Ground state of a quantum graph with one independent loop and six Dirichlet ends

The wires are AB, AJ, BC, DE, DG, EF, GH, HI, HJ, EO, GO, IO, IO, JO of length 1; BD, AO of length 2. On each, the Hamiltonian is −d²/dx². At an end marked O, ψ = 0. At the vertices A to J, ψ is continuous and its outgoing slopes add up to zero. Bound the lowest level λ₁.

Bounds are rounded outwards (lower ones down, upper ones up), and the tabulated energies are rounded up. Gaps come from the printed bounds.

The total length is 18, and cutting BC or EF would isolate a part from O, so rearrangement onto an interval with one free end gives λ₁ ≥ π²/1296 ≥ 0.00761.

The torsion function w solves −w″ = 1. Its vertex values, named after the vertices, obey Σ(own − neighbour's)/ℓ = Σℓ/2, summed over a vertex's wires, of lengths ℓ:

5A − 2B − 2J = 4
−2A + 5B − 2C − D = 4
−2B + 2C = 1
−B + 5D − 2E − 2G = 4
−2D + 6E − 2F = 3
−2E + 2F = 1
−2D + 6G − 2H = 3
−2G + 6H − 2I − 2J = 3
−2H + 6I = 3
−2A − 2H + 6J = 3

So (A, B, C, D, E, F, G, H, I, J) = (294, 406, 439, 300, 216, 249, 199, 198, 99, 197)/66.

wire | ℓ | w, with x from the first end | maximum | ∫w | ∫w²
AB | 1 | 49/11 + 145x/66 − x²/2 | 203/33 at B | 237/44 | 29.25
AJ | 1 | 49/11 − 32x/33 − x²/2 | 49/11 at A | 3.803 | 14.64
BC | 1 | 203/33 + x − x²/2 | 6.652 at C | 214/33 | 42.08
BD | 2 | 203/33 + 13x/66 − x²/2 | 6.171 at x = 13/66 | 125/11 | 65.04
DE | 1 | 50/11 − 17x/22 − x²/2 | 50/11 at D | 3.992 | 16.08
DG | 1 | 50/11 − 34x/33 − x²/2 | 50/11 at D | 85/22 | 15.12
EF | 1 | 36/11 + x − x²/2 | 83/22 at F | 119/33 | 13.03
GH | 1 | 199/66 + 16x/33 − x²/2 | 3.133 at x = 16/33 | 34/11 | 9.56
HI | 1 | 3 − x − x²/2 | 3 at H | 7/3 | 5.63
HJ | 1 | 3 + 16x/33 − x²/2 | 3.118 at x = 16/33 | 3.076 | 9.46
AO | 2 | 49/11 − 27x/22 − x²/2 | 49/11 at A | 169/33 | 16.47
EO | 1 | 36/11 − 61x/22 − x²/2 | 36/11 at E | 1.720 | 3.85
GO | 1 | 199/66 − 83x/33 − x²/2 | 3.015 at G | 35/22 | 3.29
IO | 1 | 3/2 − x − x²/2 | 3/2 at I | 5/6 | 0.88
IO | 1 | 3/2 − x − x²/2 | 3/2 at I | 5/6 | 0.88
JO | 1 | 197/66 − 82x/33 − x²/2 | 2.985 at J | 52/33 | 3.23

For a positive function, the least value of −w″/w is a lower bound (Barta), so λ₁ ≥ 1/max w ≥ 0.1503. As a trial state, w gives λ₁ ≤ ∫w/∫w² ≈ 58.674/248.49, at most 0.2362.

Grounding one more vertex (ψ = 0 there) gives a lowest level of at most λ₂. The new torsion function peaks at 3.604 for A, 2.767 for B, 3.550 for C, 4.321 for D, 5.739 for E, 6.223 for F, 5.592 for G, 5.794 for H, 6.452 for I and 5.250 for J. With B grounded it has A = 546/367, C = 1/2, D = 930/367, E = 832/367, F = 2031/734, G = 759/367, H = 1593/734, I = 449/367, J = 631/367 and peaks at F, so Barta gives λ₂ ≥ 0.361.

The energy of w is 58.674/248.49 ≈ 0.23612, and its variance is 18/248.49 − 0.23612² ≈ 0.01668. Temple's bound is 0.23612 − 0.01668/(0.361 − 0.23612), so λ₁ ≥ 0.1025, no better than Barta's 0.1503. Each further step solves −v″ = w and replaces w by v. The table gives its energy and variance, and Temple's bound both with λ₂ ≥ 0.361 and with λ₂ ≥ 0.613, which an exact count of levels proves.

step | upper | variance | lower, with 0.361 | with 0.613 | smaller gap/upper | time so far
1 | 0.23613 | 0.01668 | 0.1025 | 0.1918 | 19% | <1 ms
2 | 0.22355 | 0.000569 | 0.2194 | 0.2220 | 0.69% | 3 ms
3 | 0.222618 | 4.65×10⁻⁵ | 0.22228 | 0.22249 | 0.057% | 5 ms
4 | 0.2225351 | 4.4×10⁻⁶ | 0.222503 | 0.222523 | 0.0054% | 7 ms